The transverse-field Ising model on an 8-site fragment of the triangular lattice, at Γ = 3

With Pauli matrices on 8 sites, H = C − Γ Σ Xᵢ and C = Σ J ZᵢZⱼ over 9 bonds:
J = 2 on 3–4
J = 1 on 2–5, 3–6, 4–6, 7–8
J = −1 on 1–3, 2–4, 4–5, 6–7
Bound the lowest energy E₀.

Bounds are rounded outwards (lower ones down, upper ones up), and the values g(b) are rounded down before they are summed. Errors come from the printed bounds.

C is least, −6, in 12 configurations, such as {1,3,6,7} down, which frustrates 2–5, 3–6. So −6 − 8×3 = −30 ≤ E₀ ≤ −24, the energy with every X = 1. Give each site half of its bonds' energy, of size at most ½Σ|J|. Xᵢ anticommutes with that, so E₀ ≥ −2×√(3² + 0.5²) − 3×√(3² + 1²) − √(3² + 1.5²) − √(3² + 2²) − √(3² + 2.5²) ≥ −26.435.

No off-diagonal element is positive, so E₀ ≥ min Hψ/ψ over configurations, for any ψ > 0 (Barta). Take ψ = r^(C/2) with r = 0.862. If flipping site i raises C by 2bᵢ, then Hψ/ψ = Σ g(bᵢ) with g(b) = −b/2 − 3×0.862ᵇ, which is at least −3.928 at b = 5, −3.657 at 4, −3.422 at 3, −3.23 at 2, −3.086 at 1, −3 at 0, −2.981 at −1, −3.038 at −2, −3.184 at −3, −3.434 at −4, −3.804 at −5. The worst configuration at each value of C:
C | configurations | down spins of the worst | Hψ/ψ
−6 | 12 | {1,3,6,7} | g(5) + 2g(2) + 3g(1) + 2g(0) ≥ −25.646
−4 | 42 | {2,4,5} | g(5) + g(2) + 2g(1) + 3g(0) + g(−1) ≥ −25.311
−2 | 58 | {1,3,6} | g(5) + g(2) + g(1) + 2g(0) + 2g(−1) + g(−2) ≥ −25.244
0 | 50 | {2,5,6,7} | g(3) + g(2) + 2g(1) + g(0) + 2g(−2) + g(−3) ≥ −25.084
2 | 42 | {2,3,4,6,7} | 2g(2) + g(1) + g(0) + 2g(−1) + g(−3) + g(−4) ≥ −25.126
4 | 30 | {1,3,4,6,7} | g(2) + 2g(1) + g(−1) + 3g(−2) + g(−5) ≥ −25.301
6 | 14 | {3,4,6,7} | g(2) + g(1) + 2g(−1) + 2g(−2) + g(−4) + g(−5) ≥ −25.592
8 | 6 | {1,2,5,7} | g(1) + g(0) + g(−1) + 2g(−2) + g(−3) + g(−4) + g(−5) ≥ −25.565
10 | 2 | {3,4,6} | 2g(−1) + 3g(−2) + g(−3) + g(−4) + g(−5) ≥ −25.498
So Barta's bound is E₀ ≥ −25.646.

The eigenvector certifies −24.89230 ≤ E₀ ≤ −24.89229. It has mean X ≈ 0.97, and weight ≈ 0.11 on the 12 minima of C. Optimized Barta and Rayleigh bounds, with sizes counted after symmetry, and errors from that upper end relative to the 0.89229 that it gains below −24:
  log ψ ∝ C (1 parameter): −25.630 (83%) and −24.8840 (0.93%)
  a weight per bond (8 parameters): −25.282 (44%) and −24.8865 (0.65%)
  + ZᵢZⱼ at distance 2 (15 parameters): −24.945 (5.9%) and −24.89216 (0.015%)
  + all ZᵢZⱼ (22 parameters): −24.927 (3.9%) and −24.89224 (<0.01%)
  + any function of each bᵢ (27 parameters): −24.9014 (1.0%) and −24.89228 (<0.01%)
Minimizing ⟨H⟩ subject only to ⟨O†O⟩ ≥ 0 needs no enumeration. It gives −24.915 (2.5%; 73 moments) with O spanned by 1 and single Paulis, −24.915 (2.5%; 132 moments) with bond ZZ too and −24.89231 (<0.01%; 606 moments, 0.2 s) with all bond strings.

The two simple lower bounds at other fields, each retuned, with wC shared out among the sites and the rest bounded by C's minimum:
Γ | w | anticommutation ≥ | r | Barta ≥ | E₀ ≤
0.25 | 0.15 | −7.68 | 0.52 | −7.04 | −6.52
1 | 0.5 | −12.69 | 0.712 | −11.34 | −10.21
10 | 1 | −80.80 | 0.9525 | −80.57 | −80.28